Random springs in a harmonic sawtooth chain: the zero-point energy

Atoms of mass 1 (A) and 2 (B) on the infinite sawtooth chain (a base chain of A sites, with a tip B joined to both ends of each base bond) have one displacement x each. An A site (1/2 of all) has 2 tip bonds and 2 base bonds, and a B site has 2 tip bonds. A bond costs ½K(x_i − x_j)², with K = 2 (tip) and 1 (base), and each site has a tether x². Independently, with probability 1/2, each bond has its stiffness multiplied by 4.
Bound the quantum ground-state energy per atom, e, with ħ = 1.

Bounds and ranges, including those in percent, are rounded outwards (lower ends down, upper ends up). Gaps and other percentages come from the printed bounds.

Let ξ = 1 or 4 be the factor on a bond's stiffness, so that ξ_k = ⟨ξᵏ⟩ = 5/2, 17/2, 65/2, 257/2. With D the force-constant matrix in mass-weighted coordinates, e = ½ tr √D per atom. This is 1.108964 to 1.108965 if every ξ = 1, and 1.920146 to 1.920147 if every ξ = 4. It is jointly concave in the ξ's and, as a trace norm, jointly convex in their square roots. By Jensen's inequality, the uniform crystal with ξ = 5/2 gives e ≤ 1.5705, and that with ξ = 9/4 = ⟨√ξ⟩² gives e ≥ 1.5039. Raising one ξ lowers D^(−1/2), and with it the slope of e in any other, so e is also concave in the probability. Two pure domains thus give e ≥ 1/2 × 1.108964 + 1/2 × 1.920146 ≥ 1.5145.

At most μ₀ = 1 mode per atom can have ω > 0. The moments μ_k = tr Dᵏ per atom are sums over closed walks on the springs. Staying on one has the weight K(1/m_i + 1/m_j), and stepping to another at the same atom ±K/m (a tether is a spring with one end fixed). Using one bond j times brings a factor ξ_j:
μ₁ = 3/2 + 4ξ₁ = 23/2
μ₂ = 5/2 + 14ξ₁ + 11ξ₂ + 14ξ₁² = 437/2
μ₃ = 9/2 + 39ξ₁ + 57ξ₂ + 81ξ₁² + 31ξ₃ + 111ξ₁ξ₂ + 30ξ₁³ = 19711/4
μ₄ = 17/2 + 100ξ₁ + 206ξ₂ + 318ξ₁² + 212ξ₃ + 828ξ₁ξ₂ + 248ξ₁³ + 89ξ₄ + 404ξ₁ξ₃ + 228ξ₂² + 498ξ₁²ξ₂ = 478191/4

Now 2e sums ω over the modes, and μ_k sums ω²ᵏ. By Hölder's inequality, e ≤ ½√(μ₀μ₁) ≤ 1.6956 and e ≥ ½√(μ₁³/μ₂) ≥ 1.3191. Polynomials that are nonnegative for ω ≥ 0 and have no odd power beyond ω, summed over the modes, do better:
(ω − 2)²(ω − 5)²(ω² + 14ω + 59) = ω⁶ − 68ω⁴ + 2211ω² − 6860ω + 5900 ≥ 0, so 13720e ≤ 5900μ₀ + 2211μ₁ − 68μ₂ + μ₃, or e ≤ 1.5595.
ω(ω − 3)²(ω − 5)²(79ω³ + 1264ω² + 7201ω + 15360) = 79ω⁸ − 5597ω⁶ + 145549ω⁴ − 2066175ω² + 3456000ω ≥ 0, so 6912000e ≥ 2066175μ₁ − 145549μ₂ + 5597μ₃ − 79μ₄, or e ≥ 1.4604.

Such polynomials with n double roots need the moments up to μ_2n, and the best roots are Gauss nodes. The moments are exact, from an expansion in the fluctuations of ξ with the listed number of terms.
n | μ_2n/μ_(2n−1) | terms | e ≥ | e ≤ | gap/upper bound | seconds from n − 1 to n
2 | 24.3 | 109 | 1.461 | 1.559 | 6.3% | 0.002
3 | 26.2 | 503 | 1.511 | 1.544 | 2.1% | 0.003
4 | 27.4 | 2054 | 1.5275 | 1.5405 | 0.84% | 0.006
5 | 28.3 | 7664 | 1.5343 | 1.5396 | 0.34% | 0.02
6 | 28.9 | 27598 | 1.53688 | 1.53918 | 0.15% | 0.1
8 | 29.8 | 328556 | 1.53860 | 1.53904 | 0.029% | 1
10 | 30.4 | 3693774 | 1.538943 | 1.539011 | 0.0044% | 25
In all, 1.538943 ≤ e ≤ 1.539011.

The random mixture lies 1.610% to 1.615% above two pure domains. At other probabilities, with n = 9:
probability | μ₁ | μ₂ | e ≥ | e ≤ | excess over domains
0.1 | 6.7 | 71.86 | 1.198845 | 1.198919 | 0.736% to 0.743%
0.25 | 8.5 | 122.125 | 1.330034 | 1.330162 | 1.393% to 1.403%
0.75 | 14.5 | 330.625 | 1.735435 | 1.735587 | 1.052% to 1.062%
0.9 | 16.3 | 405.46 | 1.847607 | 1.847741 | 0.466% to 0.474%